Ground state of 9 logarithmic charges on the interval (0, 1) beside 2 fixed charges

9 classical unit charges move on the interval (0, 1), with the pair energy −ln|x − x′|. Each also has the energy U(x) = −5 ln|x| − 5 ln|x − 1|, from a charge 5 fixed at 0 and a charge 5 fixed at 1. Find the lowest energy E₀, and how close small clusters come to it from below.

Bounds are rounded outwards (lower ones down, upper ones up). Gaps come from the printed bounds.

With the order fixed, every term is convex, so the energy lies above its tangent plane and a stationary point is that sector's minimum. Following Stieltjes, let y = Π(x − x_i). The force on x_i from the other mobile charges is y″/(2y′), and must equal U′ = −5/x − 5/(x − 1). So (x² − x)y″ + (20x − 10)y′ vanishes at all 9 zeros of y, and is a multiple of y. The leading power fixes the factor as 252.

The operator acts as x ↦ 20x − 10, x² ↦ 42x² − 22x, x³ ↦ 66x³ − 36x², x⁴ ↦ 92x⁴ − 52x³, x⁵ ↦ 120x⁵ − 70x⁴, x⁶ ↦ 150x⁶ − 90x⁵, x⁷ ↦ 182x⁷ − 112x⁶, x⁸ ↦ 216x⁸ − 136x⁷, x⁹ ↦ 252x⁹ − 162x⁸. Matching powers from the top, each coefficient is the one before times −9/2, −68/35, −56/51, −15/22, −7/16, −26/93, −6/35, −11/116, −5/126, so y is proportional to the shifted Jacobi polynomial 1384460x⁹ − 6230070x⁸ + 12104136x⁷ − 13290816x⁶ + 9061920x⁵ − 3964590x⁴ + 1108380x³ − 190008x² + 18018x − 715, with zeros at 0.136, 0.22, 0.309, 0.403, 0.5, 0.597, 0.691, 0.78, 0.864.

The energy needs only symmetric functions. The discriminant Π(x_i − x_j)² is 2⁻¹²·3¹⁸·5⁻¹⁰·7⁻⁸·11⁻¹¹·13⁶·29⁻⁹·31⁻¹¹, while |y(0)| = 2⁻²·7⁻¹·13·29⁻¹·31⁻¹ and |y(1)| = 2⁻²·7⁻¹·13·29⁻¹·31⁻¹. So
E₀ = 26 ln 2 − 9 ln 3 + 5 ln 5 + 14 ln 7 + 5.5 ln 11 − 13 ln 13 + 14.5 ln 29 + 15.5 ln 31,
which lies between 125.320921 and 125.320922.

Cluster bounds, for comparison. Averaging over all subsets of m charges, E is 72/(m(m − 1)) times the mean energy of a subset in the weaker field tU, with t = (m − 1)/8. The same equation gives a subset's minimum, here for some of the m. The last column is the gap per pair, relative to the unit coupling.
m | t | polynomial | best positions | minimum | factor | lower bound | gap
2 | 1/8 | 28x² − 28x + 5 | 0.233, 0.767 | 2.77984 | 36 | 100.074 | 70%
3 | 1/4 | 64x³ − 96x² + 42x − 5 | 0.194, 0.5, 0.806 | 9.23115 | 12 | 110.773 | 40%
4 | 3/8 | 2800x⁴ − 5600x³ + 3864x² − 1064x + 95 | 0.174, 0.384, 0.616, 0.826 | 19.32344 | 6 | 115.940 | 26%
6 | 5/8 | 250432x⁶ − 751296x⁵ + 895440x⁴ − 538720x³ + 170940x² − 26796x + 1595 | 0.152, 0.282, 0.426, 0.574, 0.718, 0.848 | 50.56396 | 12/5 | 121.353 | 11%
8 | 7/8 | … | 0.14, 0.235, 0.337, 0.445, 0.555, 0.663, 0.765, 0.86 | 96.66770 | 9/7 | 124.287 | 2.9%